When does the finite-range well (1 − √r)/r^(3/2) first bind in four dimensions, ℓ = 0? Pointwise and averaged bounds

Take H = −∇² − g v(r) (ħ = 1, mass ½) in the continuum in four dimensions, with v(r) = (1 − √r)/r^(3/2) for r < 1 and v = 0 beyond. Bound states with ℓ = 0 appear at g = g₁, g₂, …. Write the radial function at zero energy as f, and bound g₁ by iterating from f₀ = 1 − r²/2. Compare the start 1 − r⁴/3, and the case of ℓ = 1.

Bounds are rounded outwards (lower ones down, upper ones up), and Temple's parameter ρ is rounded down. Errors and gaps come from the printed numbers.

Let h = Gf be the bounded solution of −h″ − 3h′/r = v f on r ≤ 1 with h′(1) = −2h(1), which joins on to the radial function 1/r² outside. G has a positive kernel and eigenvalues 1/gⱼ, so g₁ lies between the extremes of f/Gf for any positive f (Collatz–Wielandt). Put fₙ₊₁ = Gfₙ.

v f₀ = 1/r^(3/2) − 1/r − √r/2 + r/2
f₁ = 29/60 − 4√r/5 + r/3 + 2r^(5/2)/45 − r³/30
f₀/f₁ has its minimum 1/(29/60) = 60/29 ≈ 2.0690 at r = 0, and has its maximum (1/2)/(1/36) = 18 at r = 1.
v f₁ = 29/(60r^(3/2)) − 77/(60r) + 17/(15√r) − 1/3 + 2r/45 − 7r^(3/2)/90 + r²/30
f₂ = 59/432 − 29√r/75 + 77r/180 − 68r^(3/2)/315 + r²/24 − 2r³/675 + 2r^(7/2)/495 − r⁴/720
f₁/f₂ has its minimum (29/60)/(59/432) = 1044/295 ≈ 3.5390 at r = 0, and has its maximum (1/36)/(439/138600) = 3850/439 ≈ 8.7699 at r = 1.
v f₂ = 59/(432r^(3/2)) − 5651/(10800r) + 733/(900√r) − 811/1260 + 649√r/2520 − r/24 − 2r^(3/2)/675 + 52r²/7425 − 43r^(5/2)/7920 + r³/720
f₃ = 18757/623700 − 59√r/540 + 5651r/32400 − 733r^(3/2)/4725 + 811r²/10080 − 649r^(5/2)/28350 + r³/360 + 8r^(7/2)/51975 − 13r⁴/44550 + 43r^(9/2)/231660 − r⁵/25200
f₂/f₃ has its minimum (59/432)/(18757/623700) = 340725/75028 ≈ 4.5413 at r = 0, and has its maximum (439/138600)/(28901/64864800) = 205452/28901 ≈ 7.1088 at r = 1. Then f₄ is found in the same way, but not written out.

G is symmetric, so aᵢ₊ⱼ = ∫₀¹ r³ v fᵢ fⱼ dr depends only on i + j, and each aₖ/aₖ₊₁ is a Rayleigh quotient above g₁.
a₀ = 2/5 − 1/3 − 2/9 + 1/5 + 1/26 − 1/28 = 773/16380 ≈ 0.04719170
a₁ = 9379/1663200 ≈ 0.005639129, a₀/a₁ = 1020360/121927 ≈ 8.368614
a₂ ≈ 0.00080492988, a₁/a₂ = 93274155/13313962 ≈ 7.005740
a₃ ≈ 0.00012346086, a₂/a₃ ≈ 6.519717
a₄ ≈ 0.000019551206, a₃/a₄ ≈ 6.314744

Temple's inequality needs a number ρ ≤ g₂. Here Tr G = ∫₀¹ r v dr/2 = 1/2 = 0.5, so g₁ ≤ a₁/a₂ ≤ 7.006 gives g₂ ≥ 1/(1/2 − 1/7.006) ≥ 2.79, which is no use, being below g₁. Likewise Tr G² = 7/180 ≈ 0.038889 gives g₂ ≥ 7.34. Likewise Tr G³ = 43/8400 ≈ 0.0051190 gives g₂ ≥ 7.67. With ρ = 7.67, g₁ ≥ (ρaₖ₊₁ − aₖ)/(ρaₖ₊₂ − aₖ₊₁) if the numerator is positive, and k = 2 gives about 0.000142015/0.0000264969. The row for fₙ gives the extremes of fₙ₋₁/fₙ, and then Temple's lower and Rayleigh's upper bound from the unrounded moments up to a₂ₙ, each pair with its relative gap.

iterate | least ratio | greatest | gap/g₁ | Temple | Rayleigh | gap/g₁
f₁ | 2.06 | 18.0 | 260% | none | 7.01 | open
f₂ | 3.53 | 8.77 | 85% | 5.35 | 6.32 | 16%
f₃ | 4.54 | 7.11 | 42% | 5.98 | 6.176 | 3.2%
f₄ | 5.19 | 6.56 | 22% | 6.097 | 6.143 | 0.75%

A validated node count gives 6.1308 < g₁ < 6.1309, and g₂ ≈ 11.96. Measured from the middle of that interval, the last step divided the least ratio's error by 1.7 and Rayleigh's by 3.7. Knowing g₂ ≥ 11.9 would raise Temple's bound at f₂ to 6.082, and cut its error from 13% to 0.80%.

Starting instead from f₀ = 1 − r⁴/3:
v f₀ = 1/r^(3/2) − 1/r − r^(5/2)/3 + r³/3
f₁ = 67/135 − 4√r/5 + r/3 + 4r^(9/2)/351 − r⁵/105
f₀/f₁ has its minimum 1/(67/135) = 135/67 ≈ 2.0149 at r = 0, and has its maximum (2/3)/(43/1365) = 910/43 ≈ 21.163 at r = 1.
v f₁ = 67/(135r^(3/2)) − 35/(27r) + 17/(15√r) − 1/3 + 4r³/351 − 257r^(7/2)/12285 + r⁴/105
f₂ = 4283/30030 − 268√r/675 + 35r/81 − 68r^(3/2)/315 + r²/24 − 4r⁵/12285 + 1028r^(11/2)/2027025 − r⁶/5040
f₁/f₂ has its minimum (67/135)/(4283/30030) = 134134/38547 ≈ 3.4798 at r = 0, and has its maximum (43/1365)/(3403/982800) = 30960/3403 ≈ 9.0979 at r = 1.
a₀ = 2/5 − 1/3 − 4/39 + 2/21 + 2/189 − 1/99 = 8084/135135 ≈ 0.05982166
a₁ = 417569/62162100 ≈ 0.006717421, a₀/a₁ = 3718640/417569 ≈ 8.905450
a₂ ≈ 0.0009390999, a₁/a₂ ≈ 7.153042
So a₁/a₂ gives g₁ ≤ 7.16, an error of 17% instead of 14%, and f₁/f₂ lies between 3.47 and 9.10, a gap of 92% instead of 85%.

For ℓ = 1, the radial function is r f, −h″ − 5h′/r = v f with h′(1) = −4h(1), and aᵢ₊ⱼ = ∫₀¹ r⁵ v fᵢ fⱼ dr. From f₀ = 1 − 2r²/3:
v f₀ = 1/r^(3/2) − 1/r − 2√r/3 + 2r/3
f₁ = 43/180 − 4√r/9 + r/5 + 8r^(5/2)/195 − 2r³/63
f₀/f₁ has its minimum 1/(43/180) = 180/43 ≈ 4.1860 at r = 0, and has its maximum (1/3)/(61/16380) = 5460/61 ≈ 89.508 at r = 1.
v f₁ = 43/(180r^(3/2)) − 41/(60r) + 29/(45√r) − 1/5 + 8r/195 − 298r^(3/2)/4095 + 2r²/63
f₂ = 42961/1375920 − 43√r/405 + 41r/300 − 116r^(3/2)/1485 + r²/60 − 8r³/4095 + 1192r^(7/2)/429975 − r⁴/1008
f₁/f₂ has its minimum (43/180)/(42961/1375920) = 328692/42961 ≈ 7.6509 at r = 0, and has its maximum (61/16380)/(779/8108100) = 30195/779 ≈ 38.761 at r = 1.
a₀ = 2/9 − 1/5 − 8/39 + 4/21 + 8/153 − 4/81 = 6563/626535 ≈ 0.01047507
a₁ = 15221/51351300 ≈ 0.0002964092, a₀/a₁ = 27433340/776271 ≈ 35.33990
a₂ ≈ 0.000010769515, a₁/a₂ ≈ 27.52299
a₃ ≈ 4.4418582×10⁻⁷, a₂/a₃ ≈ 24.24552
a₄ ≈ 1.9657613×10⁻⁸, a₃/a₄ ≈ 22.59612
Tr G³ = 29/158400 ≈ 0.00018308 and g₁ ≤ a₁/a₂ ≤ 27.53 allow ρ = 19.4. That is too low for Temple's inequality at f₂, so the least value of f₁/f₂ and the quotient a₃/a₄ leave 7.6 ≤ g₁ ≤ 22.6.